Is the CCSD density matrix that of any state? Diazomethane (H₂CNN) with N1–N2 at 1.4 Å, (10e, 10o)

The model geometry is planar C2v, with these bond lengths in Å: C–N1 1.29; N1–N2 1.14; each C–H 1.08. Angles: C–N1–N2 180°, H1–C–N1 118°. From there N1–N2 is set to 1.4 Å, the pieces moving rigidly. H is the Coulomb Hamiltonian of 10 electrons in the 10 natural orbitals of a ¹A₁ CASSCF/cc-pVDZ solution, with 6 inner orbitals (5 a₁, 1 b₁) kept full. This finite model is defined by its integrals in double precision, and its lower bounds say nothing about the continuum.

Orbitals (C2v labels; main atomic weights):
1 (a₁): σ(C–H); H 1s 42%, C 2s 34%
2 (b₂): σ(C–H); C 2p 56%, H 1s 39%
3 (a₁): σ(N1–N2); N2 2p 45%, N1 2p 35%
4 (b₁): mixed π; N2 2p 76%, N1 2p 12%
5 (b₂): in-plane π(N1–N2); N1 2p 56%, N2 2p 41%
6 (b₂): in-plane π*(N1–N2); N2 2p 59%, N1 2p 39%
7 (b₁): π*(C–N1, N1–N2); N1 2p 36%, C 2p 33%
8 (a₁): σ*(N1–N2); N2 2p 50%, N1 2s 21%
9 (a₁): σ*(C–H); H 1s 54%, C 2s 32%
10 (b₂): σ*(C–H); H 1s 54%, C 2p 40%

The determinant Φ with occupations |2222200000⟩ lies at −147.7336 hartree. E is H's lowest singlet eigenvalue, in millihartree (mEh) from there, and −E will be called the correlation energy. Which positivity conditions do the CCSD moments break, and does that take the CCSD energy below E?

Energy bounds are rounded outwards (lower ones down, upper ones up), and the Hartree–Fock, MP2, CCSD and CCSD(T) energies towards E. The bounds' gaps, and the percentages that follow, come from the printed numbers.

⟨H⟩ is linear in the one- and two-electron density matrices (the moments), so its minimum under conditions that every state obeys is a lower bound, here certified in interval arithmetic. The minimizing moments are called the optimum. With annihilators a, occupations n = a†a and their total N, ⟨B†B⟩ ≥ 0 for any linear combination B of monomials aa (D), a†a† (Q) or a†a (G). For aaa (T1) or a†aa (T2), the three-electron terms cancel in ⟨B†B + BB†⟩ ≥ 0. The moments are spin-invariant, and obey the sum rules ⟨X(N − 10)⟩ = ⟨XS_z⟩ = 0 for X = 1 or a†a.

Full CI (5,068 ¹A₁ functions) gives a state Ψ with the leading weights |2222200000⟩ 0.867, |2222020000⟩ 0.038, |2221111000⟩ 0.022, |2220202000⟩ 0.015, |2212110100⟩ 0.014, |2211201100⟩ 0.0087. Ψ proves E ≤ −201.938 and is numerically exact, so a lower bound's gap to that is its own slack. MP2, CCSD (iterated from the CISD amplitudes) and CCSD(T) are floating-point values for the same H, on the restricted Hartree–Fock solution that Φ relaxes to. Its HOMO–LUMO gap is 0.58 hartree. In mEh from Φ, it lies at −15.792, MP2 at −166.554, CCSD at −195.834 and CCSD(T) at −200.725.

The CCSD moments are symmetrized matrix elements between its left (Λ) and right states. They obey the sum rules and give its energy, but since the two states differ, squares need not be positive. Like the optima, they are uncertified. In this selection, n with no arrow counts both spins, and S is an orbital's spin.
rounded mean of | Ψ | CCSD | DQG+T1+T2 | DQG
n₁ | 1.984 | 1.985 | 1.984 | 1.978
n₂ | 1.981 | 1.981 | 1.980 | 1.978
n₃ | 1.957 | 1.960 | 1.955 | 1.950
n₄ | 1.921 | 1.936 | 1.916 | 1.897
n₅ | 1.870 | 1.889 | 1.868 | 1.849
n₆ | 0.133 | 0.113 | 0.135 | 0.161
n₇ | 0.076 | 0.062 | 0.081 | 0.095
n₈ | 0.044 | 0.041 | 0.046 | 0.051
n₉ | 0.018 | 0.018 | 0.018 | 0.022
n₁₀ | 0.016 | 0.016 | 0.016 | 0.020
a†₆↑a†₆↓a₅↓a₅↑ | −0.197 | −0.181 | −0.197 | −0.214
a†₇↑a†₇↓a₄↓a₄↑ | −0.131 | −0.114 | −0.134 | −0.144
a†₈↑a†₈↓a₃↓a₃↑ | −0.083 | −0.081 | −0.085 | −0.093
S₅·S₆ | −0.021 | −0.022 | −0.020 | −0.018
S₄·S₇ | −0.020 | −0.021 | −0.020 | −0.022

An eigenvalue is the least value of a condition's mean square over B with coefficients of norm 1. For the CCSD moments:
condition | eigenvalue | its operator B
D | −0.00098 | 0.90 a₇↓a₇↑ − 0.42 a₆↓a₆↑ + …
Q | −0.00097 | 0.71 a†₅↑a†₅↓ − 0.69 a†₄↑a†₄↓ + 0.11 a†₆↑a†₆↓ + …
G | −0.0014 | 0.56 a†₄↑a₇↑ + 0.56 a†₄↓a₇↓ − 0.41 a†₅↑a₆↑ − 0.41 a†₅↓a₆↓ + …
T1 | above −10⁻⁵ | –
T2 | −0.0027 | 0.43 n₆↑a₅↑ + 0.31 n₆↓a₅↑ − 0.25 a†₄↑a₇↑a₅↑ − 0.22 a†₈↑a₆↑a₃↑ + 0.22 a†₇↑a₆↑a₄↑ + …

CCSD violates D, for example on orbitals 4 [mixed π] and 7 [π*(C–N1, N1–N2)]. Take B₁ = a₄↓a₄↑ and B₂ = a₇↓a₇↑.
rounded mean of | Ψ | CCSD
B₁†B₁ = n₄↑n₄↓ | 0.9431 | 0.9500
B₂†B₂ = n₇↑n₇↓ | 0.0206 | 0.0132
B₁†B₂ = a†₄↑a†₄↓a₇↓a₇↑ | −0.1308 | −0.1135
In the last column the cross term's size exceeds the Cauchy–Schwarz limit √(0.9500×0.0132) = 0.1120. For B = B₁ + 8B₂, ⟨B†B⟩ = 0.9500 + 64×0.0132 − 16×0.1135 = −0.0212, against 0.1687 in Ψ.

CCSD violates Q, for example on orbitals 4 [mixed π], 5 [in-plane π(N1–N2)] and 7 [π*(C–N1, N1–N2)]. Take B₁ = a†₇↑a†₇↓, B₂ = a†₅↑a†₅↓ and B₃ = a†₄↑a†₄↓.
rounded mean of | Ψ | CCSD
B₁†B₁ = (1−n₇↑)(1−n₇↓) = 1 − n₇↑ − n₇↓ + n₇↑n₇↓ | 0.9444 | 0.9512
B₂†B₂ = (1−n₅↑)(1−n₅↓) = 1 − n₅↑ − n₅↓ + n₅↑n₅↓ | 0.0453 | 0.0353
B₃†B₃ = (1−n₄↑)(1−n₄↓) = 1 − n₄↑ − n₄↓ + n₄↑n₄↓ | 0.0219 | 0.0144
B₁†B₂ = a₇↓a₇↑a†₅↑a†₅↓ = a†₅↑a†₅↓a₇↓a₇↑ | −0.0119 | −0.0130
B₁†B₃ = a₇↓a₇↑a†₄↑a†₄↓ = a†₄↑a†₄↓a₇↓a₇↑ | −0.1308 | −0.1135
B₂†B₃ = a₅↓a₅↑a†₄↑a†₄↓ = a†₄↑a†₄↓a₅↓a₅↑ | 0.0091 | 0.0088
For B = B₁ − 2B₂ + 8B₃, the last column gives ⟨B†B⟩ = 0.9512 + 4×0.0353 + 64×0.0144 + 4×0.0130 − 16×0.1135 − 32×0.0088 = −0.0316, against 0.1908 in Ψ.

CCSD violates G, for example on orbitals 4 [mixed π], 5 [in-plane π(N1–N2)], 6 [in-plane π*(N1–N2)] and 7 [π*(C–N1, N1–N2)]. Take B₁ = a†₇↑a₄↓, B₂ = a†₅↑a₆↓ and B₃ = a†₄↑a₇↓.
rounded mean of | Ψ | CCSD
B₁†B₁ = n₄↓(1−n₇↑) = n₄↓ − n₄↓n₇↑ | 0.9446 | 0.9514
B₂†B₂ = (1−n₅↑)n₆↓ = n₆↓ − n₅↑n₆↓ | 0.0475 | 0.0374
B₃†B₃ = (1−n₄↑)n₇↓ = n₇↓ − n₄↑n₇↓ | 0.0221 | 0.0146
B₁†B₂ = a†₄↓a₇↑a†₅↑a₆↓ = −a†₄↓a†₅↑a₇↑a₆↓ | 0.0393 | 0.0384
B₁†B₃ = a†₄↓a₇↑a†₄↑a₇↓ = −a†₄↑a†₄↓a₇↓a₇↑ | 0.1308 | 0.1135
B₂†B₃ = a†₆↓a₅↑a†₄↑a₇↓ = −a†₄↑a†₆↓a₇↓a₅↑ | 0.0134 | 0.0124
For B = B₁ + 2B₂ − 9B₃, the last column gives ⟨B†B⟩ = 0.9514 + 4×0.0374 + 81×0.0146 + 4×0.0384 − 18×0.1135 − 36×0.0124 = −0.0522, against 0.2451 in Ψ.

The lower bounds L are:
conditions | L | gap over −E | seconds
DQ | −2944.906 | 1358% | 0.6
DQG | −223.287 | 11% | 0.9
DQG+T1 | −212.328 | 5.1% | 2.4
DQG+T1+T2 | −203.735 | 0.89% | 18
Each comes with an identity ⟨H⟩ − L = a sum of squares, which holds for any moments that obey the sum rules. Split by condition, the certificates found give, in mEh:
certificate | moments | D | Q | G | T1 | T2 | rounding | ⟨H⟩ − L
DQ | Ψ | 1401.339 | 1341.628 | – | – | – | 0.001 | 2742.968
DQ | CCSD | 1405.585 | 1343.488 | – | – | – | −0.001 | 2749.072
DQG | Ψ | 1.953 | 2.483 | 16.912 | – | – | 0.001 | 21.349
DQG | CCSD | 1.826 | 2.591 | 23.037 | – | – | −0.001 | 27.453
DQG+T1 | Ψ | 0.433 | 0.497 | 5.467 | 3.992 | – | 0.001 | 10.390
DQG+T1 | CCSD | 0.324 | 0.256 | 11.946 | 3.968 | – | 0.000 | 16.494
DQG+T1+T2 | Ψ | 0.004 | 0.004 | 0.709 | 0.017 | 1.062 | 0.001 | 1.797
DQG+T1+T2 | CCSD | 0.011 | 0.010 | 3.945 | 0.017 | 3.918 | 0.000 | 7.901

CCSD is at least 6.104 mEh above E (about 3.0% of −E), although no state has its moments. CCSD(T) is at least 1.213 mEh above E (about 0.60% of −E). MP2 is at least 35.384 mEh above E (about 18% of −E).